Ternary alloy on the fcc lattice: how to share the energy among clusters

The infinite fcc lattice consists of the integer points (x, y, z) with x + y + z even, with metric R² = x² + y² + z². Each site holds an atom X, Y or Z. An X or Y has the energy −μ, and a pair of them has V, labelled by its symmetry class and species. Z has no energy.

class | R² | example | pairs per site
1 | 2 | (0,0,0) to (1,1,0) | 6
3 | 6 | (0,0,0) to (2,1,1) | 12

Bound the ground-state energy per site, E₀, for (V₁_XX, V₁_YY, V₁_XY, V₃_XX, V₃_YY, V₃_XY, μ_X, μ_Y) = (8, 6, −5, 1, −2, 3, 10, 10), (3, 1, 1, 1, 2, −1, 13, 20) and (3, 2, 1, 1, 1, 1, 28, 31).

Lower bounds given as decimals are rounded down. Gaps come from the printed bounds.

With θ and P the fractions of sites and of ordered pairs that hold those species, the energy per site is E = 6V₁_XX P₁_XX + 6V₁_YY P₁_YY + 12V₁_XY P₁_XY + 12V₃_XX P₃_XX + 12V₃_YY P₃_YY + 24V₃_XY P₃_XY − μ_X θ_X − μ_Y θ_Y. If a cluster's energy ε averages to E over its symmetry images, then E₀ ≥ min ε. Equal shares divide each coefficient by the number of such terms in the cluster. Optimized shares, from a linear program, move weight between terms that are congruent under the lattice's symmetries. Consistent marginals also allow differences of congruent products that are not in H, which average to zero too. Every bound is checked exactly on all states. The clusters need not be nested, and a site's letter also stands for its value.

sites | cluster | terms in θ_X, θ_Y, P₁_XX, P₁_YY, P₁_XY, P₃_XX, P₃_YY, P₃_XY | states up to symmetry
4 | a (0,−1,−1), b (2,0,0), c (1,1,0), d (1,0,1) | 4, 4, 3, 3, 6, 3, 3, 6 | 30
5 | a (1,2,−1), b (0,0,0), c (2,0,0), d (0,1,1), e (2,1,1) | 5, 5, 2, 2, 4, 6, 6, 12 | 81
7 | a (0,1,−1), b (1,2,−1), c (0,0,0), d (1,1,0), e (2,2,0), f (1,0,1), g (2,1,1) | 7, 7, 12, 12, 24, 6, 6, 12 | 276
8 | a (1,0,−1), b (0,1,−1), c (−1,−1,0), d (0,0,0), e (1,1,0), f (2,2,0), g (1,0,1), k (0,1,1) | 8, 8, 13, 13, 26, 10, 10, 20 | 1215

The 4-site cluster can be checked by hand. The table below lists its states up to symmetry, with their sums of the terms in θ_X, θ_Y, P₁_XX, P₁_YY, P₁_XY, P₃_XX, P₃_YY, P₃_XY, and their energies.
For (8, 6, −5, 1, −2, 3, 10, 10), equal shares for (θ_X, θ_Y, P₁_XX, P₁_YY, P₁_XY, P₃_XX, P₃_YY, P₃_XY) are (−5/2, −5/2, 16, 12, −10, 4, −8, 12), which gives ε₁ ≥ −22. Adding (5/2)(bˣ + cˣ + dˣ) − (15/2)aˣ − (13/2)(aˣbʸ + aˣcʸ + aˣdʸ) + (13/2)(aʸbˣ + aʸcˣ + aʸdˣ) (aˣ is 1 if a holds X, and otherwise 0), which averages to 0, gives ε₁′ ≥ −13.
For (3, 1, 1, 1, 2, −1, 13, 20), equal shares are (−13/4, −5, 6, 2, 2, 4, 8, −4), which gives ε₂ ≥ −97/4. Adding −(13/6)(bʸ + cʸ + dʸ) + (13/2)aʸ + (19/4)(aˣbʸ + aˣcʸ + aˣdʸ) − (19/4)(aʸbˣ + aʸcˣ + aʸdˣ), which averages to 0, gives ε₂′ ≥ −33/2.
For (3, 2, 1, 1, 1, 1, 28, 31), equal shares are (−7, −31/4, 6, 4, 2, 4, 4, 4), which gives ε₃ ≥ −29/2. Adding (4/7)(bˣ + cˣ + dˣ) − (12/7)aˣ + (17/28)(bʸ + cʸ + dʸ) − (51/28)aʸ − (3/7)(aˣbʸ + aˣcʸ + aˣdʸ) + (3/7)(aʸbˣ + aʸcˣ + aʸdˣ), which averages to 0, gives ε₃′ ≥ −89/7.

abcd | sums of its terms | 2ε₁ | 2ε₁′ | 4ε₂ | 12ε₂′ | 4ε₃ | 7ε₃′
ZZZZ | 0, 0, 0, 0, 0, 0, 0, 0 | 0 | 0 | 0 | 0 | 0 | 0
ZZZX | 1, 0, 0, 0, 0, 0, 0, 0 | −5 | 0 | −13 | −39 | −28 | −45
ZZZY | 0, 1, 0, 0, 0, 0, 0, 0 | −5 | −5 | −20 | −86 | −31 | −50
ZZXX | 2, 0, 1, 0, 0, 0, 0, 0 | 22 | 32 | −2 | −6 | −32 | −48
ZZXY | 1, 1, 0, 0, 1, 0, 0, 0 | −30 | −25 | −25 | −101 | −51 | −81
ZZYY | 0, 2, 0, 1, 0, 0, 0, 0 | 14 | 14 | −32 | −148 | −46 | −72
ZXXX | 3, 0, 3, 0, 0, 0, 0, 0 | 81 | 96 | 33 | 99 | −12 | −9
ZXXY | 2, 1, 1, 0, 2, 0, 0, 0 | −23 | −13 | −6 | −44 | −47 | −70
ZXYY | 1, 2, 0, 1, 2, 0, 0, 0 | −31 | −26 | −29 | −139 | −58 | −89
ZYYY | 0, 3, 0, 3, 0, 0, 0, 0 | 57 | 57 | −36 | −186 | −45 | −66
XZZZ | 1, 0, 0, 0, 0, 0, 0, 0 | −5 | −20 | −13 | −39 | −28 | −61
XZZX | 2, 0, 0, 0, 0, 1, 0, 0 | −2 | −12 | −10 | −30 | −40 | −78
XZZY | 1, 1, 0, 0, 0, 0, 0, 1 | 14 | −14 | −49 | −116 | −43 | −86
XZXX | 3, 0, 1, 0, 0, 2, 0, 0 | 33 | 28 | 17 | 51 | −28 | −53
XZXY | 2, 1, 0, 0, 1, 1, 0, 1 | −3 | −26 | −38 | −83 | −47 | −89
XZYY | 1, 2, 0, 1, 0, 0, 0, 2 | 57 | 16 | −77 | −169 | −42 | −83
XXXX | 4, 0, 3, 0, 0, 3, 0, 0 | 100 | 100 | 68 | 204 | 8 | 14
XXXY | 3, 1, 1, 0, 2, 2, 0, 1 | 12 | −6 | −3 | 22 | −27 | −50
XXYY | 2, 2, 0, 1, 2, 1, 0, 2 | 20 | −16 | −58 | −112 | −38 | −72
XYYY | 1, 3, 0, 3, 0, 0, 0, 3 | 124 | 70 | −97 | −198 | −25 | −52
YZZZ | 0, 1, 0, 0, 0, 0, 0, 0 | −5 | −5 | −20 | 18 | −31 | −67
YZZX | 1, 1, 0, 0, 0, 0, 0, 1 | 14 | 32 | −49 | −126 | −43 | −81
YZZY | 0, 2, 0, 0, 0, 0, 1, 0 | −26 | −26 | −8 | 28 | −46 | −89
YZXX | 2, 1, 1, 0, 0, 0, 0, 2 | 65 | 101 | −54 | −198 | −31 | −53
YZXY | 1, 2, 0, 0, 1, 0, 1, 1 | −27 | −9 | −29 | −92 | −50 | −89
YZYY | 0, 3, 0, 1, 0, 0, 2, 0 | −23 | −23 | 12 | 62 | −45 | −83
YXXX | 3, 1, 3, 0, 0, 0, 0, 3 | 148 | 202 | −35 | −198 | 5 | 17
YXXY | 2, 2, 1, 0, 2, 0, 1, 2 | 4 | 40 | −26 | −140 | −30 | −47
YXYY | 1, 3, 0, 1, 2, 0, 2, 1 | −44 | −26 | −1 | −34 | −41 | −69
YYYY | 0, 4, 0, 3, 0, 0, 3, 0 | 4 | 4 | 40 | 120 | −28 | −49

For (8, 6, −5, 1, −2, 3, 10, 10), take species X where 2x + z ≡ 0 mod 4; species Z for 3; otherwise species Y (4-site cell). Its moments (θ_X, θ_Y, P₁_XX, P₁_YY, P₁_XY, P₃_XX, P₃_YY, P₃_XY) are (1/4, 1/2, 0, 1/6, 1/6, 1/12, 1/3, 1/12), so E₀ ≤ −25/2. The table gives a lowest state of each cluster under equal shares, and its lower bounds. Gaps, in brackets, are relative to the ordering energy (a uniformly random configuration’s energy minus this one’s), 8/3 + 25/2 = 91/6. An entry “same” repeats the bound to its left.

sites | lowest state | equal | optimized | marginals
4 | YXYY | −22 (63%) | −13 (3.3%) | same
5 | ZXYYX | −40 (181%) | −25 (82%) | same
7 | YYYXYYY | −31 (122%) | −30 (115%) | same
8 | YYYXXYYY | −622/13 (233%) | −15.195 (18%) | −188/13 (13%)

So −13 ≤ E₀ ≤ −25/2. On 4 sites equal shares pick YXYY, which, averaged over the cluster's symmetries, gives ⟨aʸbˣ⟩ = 1/3 but ⟨aˣbʸ⟩ = 0, although these are congruent.

For (3, 1, 1, 1, 2, −1, 13, 20), take species Y where 3x + z ≡ 0, 3 mod 6; species X for 1, 5; otherwise species Z (6-site cell). Its moments are (1/3, 1/3, 1/18, 1/9, 1/9, 1/18, 0, 1/6), so E₀ ≤ −34/3. Gaps, in brackets, are relative to the ordering energy, −17/3 + 34/3 = 17/3.

sites | lowest state | equal | optimized | marginals
4 | XYYY | −97/4 (228%) | −33/2 (91%) | same
5 | XZZYY | −73/5 (58%) | −13 (29%) | same
7 | ZXYYYXZ | −93/7 (34%) | −91/8 (0.74%) | −34/3
8 | YYXZYXYY | −17.320 (106%) | −635/56 (0.11%) | −34/3

So E₀ = −34/3. On 7 sites optimized shares still allow ZXYXYXZ (3/8), ZXYYXYZ (3/8), XXYZYXX (1/8) and XXYZYYY (1/8), which give ⟨aʸdʸeˣ⟩ = 1/16 but ⟨aʸbʸcˣ⟩ = 1/48.

For (3, 2, 1, 1, 1, 1, 28, 31), take species X at (0,0,0); species Z at (1,1,0); otherwise species Y, with periods (2,0,0), (0,2,0), (0,0,2) (4-site cell). Its moments are (1/4, 1/2, 0, 1/6, 1/6, 0, 1/6, 1/6), so E₀ ≤ −25/2. Gaps, in brackets, are relative to the ordering energy, −29/3 + 25/2 = 17/6. Consistent marginals gain nothing over optimized shares on these clusters.

sites | lowest state | equal | optimized
4 | ZXYY | −29/2 (71%) | −89/7 (7.6%)
5 | YZZYY | −73/5 (74%) | −41/3 (41%)
7 | ZYYXYYZ | −96/7 (43%) | −25/2
8 | ZYXYXYZY | −1761/130 (37%) | −25/2

So E₀ = −25/2. On 4 sites equal shares pick ZXYY, which gives ⟨aʸ⟩ = 0 but ⟨bʸ⟩ = 2/3.

The linear programs for the two largest clusters took 0.1 s on 7 sites and 0.6 s on 8 sites.